Replacing the long-range repulsion in an 11-dot piece of the triangular lattice by a short-range lower bound

The dots, with one orbital each, lie on a triangular grid:

 1   2   3       4
   5       6   7   8
     9  10  11

The 15 nearest-neighbour bonds are 1–2–3, 6–7–8, 9–10–11, 1–5, 2–5, 3–6, 4–7, 4–8, 5–9, 6–10, 6–11 and 7–11. The Hamiltonian is H = −t Σ hᵢⱼ + U Σ nᵢ↑nᵢ↓ + Σ Vᵢⱼnᵢnⱼ, where hᵢⱼ = Σσ (c†ᵢσ cⱼσ + h.c.) hops along a bond. Here t = 1 and U = 6, so energies are in units of t. The last sum has each pair of dots once. At r spacings apart, Vᵢⱼ is 1.6/r rounded to 0.01.

E₀ is the lowest energy of this finite extended Hubbard model with four electrons. How much of the repulsion can a short-range model keep, while staying below it as an operator?

Bounds are rounded outwards (lower ones down, upper ones up), and the uniform repulsion W is rounded down. Errors come from the printed numbers.

Up to one-body terms the repulsion is ½Σᵢⱼ Vᵢⱼnᵢnⱼ, with Vᵢᵢ = U. Some of its rows are:
dot 1: 6.00, 1.60, 0.80, 0.40, 1.60, 0.60, 0.44, 0.35, 0.80, 0.60, 0.46
dot 2: 1.60, 6.00, 1.60, 0.53, 1.60, 0.92, 0.60, 0.44, 0.92, 0.80, 0.60
dot 3: 0.80, 1.60, 6.00, 0.80, 0.92, 1.60, 0.92, 0.60, 0.80, 0.92, 0.80
dot 4: 0.40, 0.53, 0.80, 6.00, 0.44, 0.92, 1.60, 1.60, 0.46, 0.60, 0.80
dot 5: 1.60, 1.60, 0.92, 0.44, 6.00, 0.80, 0.53, 0.40, 1.60, 0.92, 0.60
dot 6: 0.60, 0.92, 1.60, 0.92, 0.80, 6.00, 1.60, 0.80, 0.92, 1.60, 1.60

Put xᵢ = nᵢ − ρᵢ, with ρ = (0.45, 0.45, 0.17, 0.36, 0.47, 0.35, 0.44, 0.39, 0.28, 0.28, 0.36) rounded from the density of H's numerical ground state, so that Σxᵢ = 0; all eigenvalues below are on such neutral vectors. If V − W is positive semidefinite on them, dropping ½x·(V − W)x can only lower the energy. This is Onsager's argument, and it leaves the repulsion W and a one-body potential. The simpler model's ground state, tried in the full H, also gives an upper bound. A uniform on-site W can be as large as V's least eigenvalue, 3.764, whose charge pattern is (0.01, −0.26, 0.32, −0.11, 0.26, −0.48, 0.41, −0.10, −0.31, 0.45, −0.19). With W = 3.76, the dropped term's mean in H's numerical ground state is spread over V's eigenvectors as follows.

eigenvalue v | ⟨x²⟩ along it | ½(v − 3.76)⟨x²⟩
3.764 | 0.3214 | 0.001
4.009 | 0.3301 | 0.041
4.031 | 0.3436 | 0.047
4.251 | 0.3570 | 0.088
4.404 | 0.3469 | 0.112
4.442 | 0.3301 | 0.113
5.069 | 0.2501 | 0.164
5.800 | 0.1958 | 0.200
6.584 | 0.1582 | 0.223
8.286 | 0.0729 | 0.165

A small semidefinite program then chooses, for each of three ranges, a W that is positive semidefinite on neutral vectors and makes that mean nearly least, and V − W ⪰ 0 is checked exactly after rounding. The longest-ranged W is not shown. The table has each entry where some W isn't 0.

dot or pair | V | W on-site | W up to one bond
1 | 6.00 | 4.49 | 5.17
2 | 6.00 | 3.94 | 4.98
3 | 6.00 | 3.45 | 4.75
4 | 6.00 | 4.24 | 5.39
5 | 6.00 | 3.86 | 4.79
6 | 6.00 | 3.91 | 4.46
7 | 6.00 | 3.68 | 4.87
8 | 6.00 | 4.41 | 5.37
9 | 6.00 | 4.03 | 4.86
10 | 6.00 | 3.32 | 4.80
11 | 6.00 | 4.29 | 4.54
1–2 | 1.60 | 0 | 0.77
1–5 | 1.60 | 0 | 0.66
2–3 | 1.60 | 0 | 0.63
2–5 | 1.60 | 0 | 0.58
3–6 | 1.60 | 0 | 0.43
4–7 | 1.60 | 0 | 0.81
4–8 | 1.60 | 0 | 1.09
5–9 | 1.60 | 0 | 0.52
6–7 | 1.60 | 0 | 0.41
6–10 | 1.60 | 0 | 0.42
6–11 | 1.60 | 0 | 0.34
7–8 | 1.60 | 0 | 0.81
7–11 | 1.60 | 0 | 0.40
9–10 | 1.60 | 0 | 0.62
10–11 | 1.60 | 0 | 0.52

Each interacting model's energy is certified by Cholesky factorization in every spin sector, in about 0.8 s. The best determinant found, which breaks spin symmetry with |n↑ − n↓| up to 0.36, gives −3.679, which is 0.594 above the last row's upper bound. Errors are measured from that bound, as shares of this correlation energy.

W | largest eigenvalue of V − W | dropped term's mean in H's state | Σ⟨nᵢ↑nᵢ↓⟩ in the simpler model | E₀ ≥ | E₀ ≤ | lower bound's error
none (Hartree) | 8.29 | 6.239 | 0.38 | −11.149 | −2.974 | 1158%
uniform on-site | 4.53 | 1.154 | 0.15 | −5.495 | −4.184 | 206%
on-site | 4.21 | 0.841 | 0.14 | −5.188 | −4.179 | 154%
up to one bond | 1.83 | 0.234 | 0.12 | −4.515 | −4.265 | 41%
up to two bonds | 0.38 | 0.095 | 0.12 | −4.369 | −4.272 | 16%
all of V | 0.00 | 0.000 | 0.12 | −4.274 | −4.273 | –

Cutting V off in the fluctuations x, while keeping the one-body potential, isn't safe. Taking U alone or U and the bonds' Vᵢⱼ as W leaves least eigenvalues of −2.24 and −2.41 in V − W, and gives energies of about −2.455 and −4.040, both above E₀.